E⊗e Jahn–Teller model with spin–orbit splitting: sixth level of a sector

A doublet (σz = ±1, σ₊ = σ₋† = |↑⟩⟨↓|) couples to the two circular components a and b of an untruncated vibration. In units of a's quantum,
H = a†a + b†b + 0.5σz + 1.5(aσ₊ + a†σ₋) + 1.5(b†σ₊ + bσ₋).
Enclose the sixth-lowest eigenvalue E among the states that H connects to |0,0,↓⟩ (no quanta in a, none in b).

Bounds are rounded outwards (lower ones down, upper ones up). Gaps come from the printed numbers.

aσ₊ annihilates |0,0,↓⟩, and b†σ₊ and a†σ₋ alternately generate |0,0,↓⟩, |0,1,↑⟩, |1,1,↓⟩, |1,2,↑⟩, |2,2,↓⟩, …. In this chain d(n) = ⟨n|H|n⟩ and β(n) = ⟨n−1|H|n⟩², counting sites from 0.
|j,j,↓⟩: d(2j) = j + j − 0.5 = 2j − 0.5, β(2j) = 2.25j.
|j,j+1,↑⟩: d(2j+1) = j + (j+1) + 0.5 = 2j + 1.5, β(2j+1) = 2.25(j+1).
Thus d = −0.5, 1.5, 1.5, 3.5, 3.5, 5.5, 5.5, 7.5, … and β = 0, 2.25, 2.25, 4.5, 4.5, 6.75, 6.75, 9, ….

For any weight q > 0, a link can lower the energy by at most qψ(n)² + (β/q)ψ(n−1)², by a completed square. So H ≥ diag R, with R(n) = d(n) − q(n) − β(n+1)/q(n+1) and q(0) = 0. For the tail, q(2j) = 0.75j and q(2j+1) = 0.75(j+1) give
R(2j) = 2j − 0.5 − 0.75j − 3 = 1.25j − 3.5,
R(2j+1) = 2j + 1.5 − 0.75(j+1) − 3 = 1.25j − 2.25.
Beyond site 16, R(n) ≥ R(17) = 7.75 ≥ x = 3.752, so there the pivots of H − x, eliminated inwards by p(n) = d(n) − x − β(n+1)/p(n+1), are at least q(n). From q(17) = 6.75, rounding down:
p(16): 11.748 − 20.25/6.75 → 8.748
p(15): 11.748 − 18/8.748 → 9.69
p(14): 9.748 − 18/9.69 → 7.89
p(13): 9.748 − 15.75/7.89 → 7.751
p(12): 7.748 − 15.75/7.751 → 5.716
p(11): 7.748 − 13.5/5.716 → 5.386
p(10): 5.748 − 13.5/5.386 → 3.241
p(9): 5.748 − 11.25/3.241 → 2.276
p(8): 3.748 − 11.25/2.276 → −1.195
p(7): 3.748 + 9/1.195 → 11.279
p(6): 1.748 − 9/11.279 → 0.95
p(5): 1.748 − 6.75/0.95 → −5.358
p(4): −0.252 + 6.75/5.358 → 1.007
p(3): −0.252 − 4.5/1.007 → −4.721
p(2): −2.252 + 4.5/4.721 → −1.299
p(1): −2.252 + 2.25/1.299 → −0.52
p(0): −4.252 + 2.25/0.52 → 0.074
With five negative pivots, Sylvester's law of inertia allows at most five levels below x, so E ≥ 3.752.

Cutting the chain after site 16 can only raise each level (Ritz). At x = 3.754, rounding up:
p(16): 11.746 → 11.746
p(15): 11.746 − 18/11.746 → 10.214
p(14): 9.746 − 18/10.214 → 7.984
p(13): 9.746 − 15.75/7.984 → 7.774
p(12): 7.746 − 15.75/7.774 → 5.721
p(11): 7.746 − 13.5/5.721 → 5.387
p(10): 5.746 − 13.5/5.387 → 3.24
p(9): 5.746 − 11.25/3.24 → 2.274
p(8): 3.746 − 11.25/2.274 → −1.201
p(7): 3.746 + 9/1.201 → 11.24
p(6): 1.746 − 9/11.24 → 0.946
p(5): 1.746 − 6.75/0.946 → −5.389
p(4): −0.254 + 6.75/5.389 → 0.999
p(3): −0.254 − 4.5/0.999 → −4.758
p(2): −2.254 + 4.5/4.758 → −1.308
p(1): −2.254 + 2.25/1.308 → −0.533
p(0): −4.254 + 2.25/0.533 → −0.032
Six are negative, so E < 3.754.

Likewise, with more digits and enough sites to converge, for levels 1 to 7:
level | uncoupled | lower | upper
1 | −0.5 | −1.6251 | −1.6249
2 | 1.5 | −0.5091 | −0.5090
3 | 1.5 | 0.7278 | 0.7279
4 | 3.5 | 1.9999 | 2.0000
5 | 3.5 | 2.8984 | 2.8985
6 | 5.5 | 3.7531 | 3.7532
7 | 5.5 | 4.9933 | 4.9934
Levels 5 and 6 stay at least 0.854 apart.

Levels 5 to 7 have the mean spacing D ≈ 1.05. Each row is a separate certificate, whose pivots keep more digits than the worked ones.
last site kept | lower (pivots) | upper (chain cut there) | gap/D | time
5 | 0.25 (tail) | 7.77 | 7.2 | 3 ms
7 | 1.50 (tail) | 5.52 | 3.8 | 4 ms
10 | 3.65 | 4.06 | 0.39 | 3 ms
13 | 3.742 | 3.766 | 0.023 | 5 ms
16 | 3.75307 | 3.75328 | 2.0e-4 | 4 ms
20 | 3.753184367 | 3.753184416 | 4.7e-8 | 4 ms
(tail): set by the least R further out.

The uncertified eigenvector's largest weights are 17% on |5,5,↓⟩, 16% on |3,3,↓⟩ and 15% on |4,5,↑⟩, with ⟨a†a⟩ ≈ 3.23, ⟨b†b⟩ ≈ 3.59 and ⟨σz⟩ ≈ −0.262.